Error bounds on the dipole moment μ_z of LiCN

LiCN is linear, in the order Li–C–N along z. It has Li–C = 1.91 Å and C–N = 1.17 Å. Ĥ is the Coulomb Hamiltonian of 10 electrons (6 more are frozen) in 9 orbitals: 4σ² 5σ² 6σ² 1π⁴ of Hartree–Fock (RHF) in cc-pVDZ, and the span of their 4 most occupied MP2 natural virtuals. Its rounded integrals define a finite-basis problem, not the continuum one. Energies are in mEh, with totals counted from E(RHF) = −99.780 Eh. The Fock levels are 4σ −1127 (58% on N), 5σ −554 (54% on N), 6σ −435, 1π −389 (54% on N), 2π 395 (53% on C), 7σ 667 and 8σ 1214 (56% on C). Percentages are uncertified weights of orbitals on atoms and, below, of vectors in excitations i → a of the RHF determinant (only the largest are listed).

ψ is the lowest of 1436 ¹A₁ states (in C₂v), and A is the dipole moment μ_z, Σqz over all charges q, about the centre of nuclear charge (in D). Operators are projected on these states. Enclose ⟨A⟩ in ψ from the means E, a and standard deviations σ, Δ of Ĥ, A in trial states φ: configuration interaction truncated by excitation rank. A sharp floor under the second level may be used. Bounds are rounded outwards. Widths are taken from the printed bounds; other table entries, intermediate steps and diagnostics use unrounded values.

As an exception, ratios quoted in the text come from the printed numbers. Bounds on sin θ are rounded up, and the worst-case cos θ down.

The one-electron matrix of A has the rounded eigenvalues −6.8, −4.84 (×2), −3.67, −0.94, 0.66, 0.8 (×2), 3.59, and the frozen electrons add 11.55. Filling the unrounded ones from either end with 5 pairs gives A₋ = −30.7 ≤ A ≤ A₊ = 21.4. Shell by shell, RHF gives 11.547 (frozen electrons) − 2×2.748 (4σ) − 2×1.993 (5σ) − 2×0.970 (6σ) − 4×2.348 (1π) ≈ −9.27. The determinant's Δ² = 4×2.80² (1π → 2π) + 2×1.70² (6σ → 8σ) + 2×0.907² (4σ → 8σ) + 2×0.544² (5σ → 7σ) + … ≈ 6.31², and its σ² = 545² is 34% 1π² → 2π², 18% 6σ 1π → 2π 8σ and 16% 4σ 1π → 2π 8σ. The second ¹A₁ level (96% 1π → 2π), rounded down, is β = 268. A verified Cholesky factorization of Ĥ − β plus a rank-one term proves that only ψ lies below it (this step needs the whole matrix, and is not timed below).

Write ψ = φ cos θ + χ sin θ, with χ ⊥ φ. Any admixture of levels above β adds to the spread of φ's energy, so (Temple, Eckart) tan θ ≤ σ/(β − E), which for CISD is 193.7/(268 + 127.3): at worst, sin θ = 0.440 and cos θ = 0.8979. If B ⪰ 0 has mean b in φ, Cauchy–Schwarz gives ⟨B⟩ ≥ ⟨ψ|B|φ⟩²/b ≥ (b cos θ − Δ sin θ)²/b for a positive bracket (Weinhold). Here a = −9.18 and Δ = 5.097. For B = A + 30.7 the bracket is 21.52×0.8979 − 5.097×0.440 = 17.08, so ⟨A⟩ ≥ −30.7 + 17.08²/21.52 ≈ −17.2. For B = 21.4 − A the bracket is 30.58×0.8979 − 5.097×0.440 = 25.22, so ⟨A⟩ ≤ 21.4 − 25.22²/30.58 ≈ 0.7.

The same steps for each trial state, with the milliseconds taken to find it, give:
φ | dimension | ms | E | σ | a | Δ | sin θ ≤ | lower | upper
RHF | 1 | <0.1 | 0.0 | 545 | −9.27 | 6.31 | 0.898 | −30.1 | 19.4
CISD | 78 | 0.5 | −127.3 | 194 | −9.18 | 5.10 | 0.440 | −17.2 | 0.7
CISDT | 298 | 4 | −128.5 | 183 | −9.19 | 5.07 | 0.420 | −16.7 | 0.0
CISDTQ | 751 | 42 | −137.7 | 41.7 | −9.16 | 4.90 | 0.103 | −10.4 | −7.8
CISDTQ5 | 1163 | 150 | −137.8 | 34.6 | −9.16 | 4.90 | 0.0850 | −10.2 | −8.1
CISDTQ56 | 1380 | 250 | −138.0 | 4.53 | −9.16 | 4.89 | 0.0112 | −9.28 | −9.04

Every interval contains the RHF value, −9.266, so the direction of the correlation shift is not decided. ⟨A⟩ is negative, as CISDTQ is the first to prove, so that the N end is the negative one. The width at CISDTQ56 is 2.3 times 0.104, the distance from RHF's −9.266 to the uncertified true −9.162.

Diagonalization (uncertified) gives E₀ = −138.01 and ⟨A⟩ = −9.162, and locates the slack. For some of the trial states, the table compares the bound on sin θ that an exact E₀ would allow with the true value, and then shows what the error χ is made of and how much it changes ⟨A⟩:
φ | E − E₀ | Eckart's √((E − E₀)/(β − E₀)) | true sin θ | χ | unsigned cosine of χ and (A − a)φ | linear term, sin 2θ ⟨χ, Aφ⟩ | ⟨A⟩ − a
CISD | 11 | 0.17 | 0.063 | 74% quadruples | 0.013 | 0.0083 | 0.018
CISDT | 9.5 | 0.16 | 0.058 | 86% quadruples | 0.030 | 0.018 | 0.026
CISDTQ | 0.34 | 0.029 | 0.0087 | 63% 6-fold excitations | 0.013 | −0.0011 | −0.00077
CISDTQ5 | 0.24 | 0.025 | 0.0071 | 94% 6-fold excitations | 0.019 | 0.0013 | 0.0015
CISDTQ56 | 0.0031 | 0.0028 | 0.00071 | 74% 7-fold excitations | 0.0094 | −6.5×10⁻⁵ | −6.1×10⁻⁵

At CISDT, the bound on sin θ is 7.2 times the truth: it allows for an error only 406 above E₀, while the root-mean-square excitation is 3150. For CISDT, (A − a)φ is 85% singles and χ mainly quadruples, and taking the two as parallel overstates the linear term 33-fold.

With CISDTQ56's sin θ ≤ 0.0112, other observables are bounded too:
observable | range | RHF | a | Δ | lower | upper
spatial extent, Σr² over the 10 active electrons, about the centre of nuclear charge (in a₀²) | [31.6, 73.7] | 52.66 | 52.79 | 5.89 | 52.65 | 52.92
quadrupole moment Θ_zz, ½Σq(3z² − r²) over all charges q, about the centre of nuclear charge (in ea₀²) | [−4.1, 30.8] | 12.07 | 12.02 | 3.63 | 11.93 | 12.11

Varying C–N, with new orbitals, CISDTQ56 gives:
C–N | β − E | σ | sin θ ≤ | range | a | Δ | lower | upper
1.00 Å | 544 | 2.74 | 0.00505 | [−30.2, 19.9] | −8.893 | 4.44 | −8.939 | −8.847
1.17 Å | 406 | 4.53 | 0.0112 | [−30.7, 21.4] | −9.16 | 4.89 | −9.28 | −9.04
1.40 Å | 280 | 7.66 | 0.0274 | [−33.4, 25.9] | −9.36 | 5.42 | −9.68 | −9.03
1.60 Å | 212 | 11.8 | 0.0557 | [−36.2, 30.6] | −9.4 | 5.82 | −10.1 | −8.5
1.90 Å | 157 | 20.9 | 0.132 | [−40.6, 38.9] | −9.0 | 6.23 | −11.2 | −6.5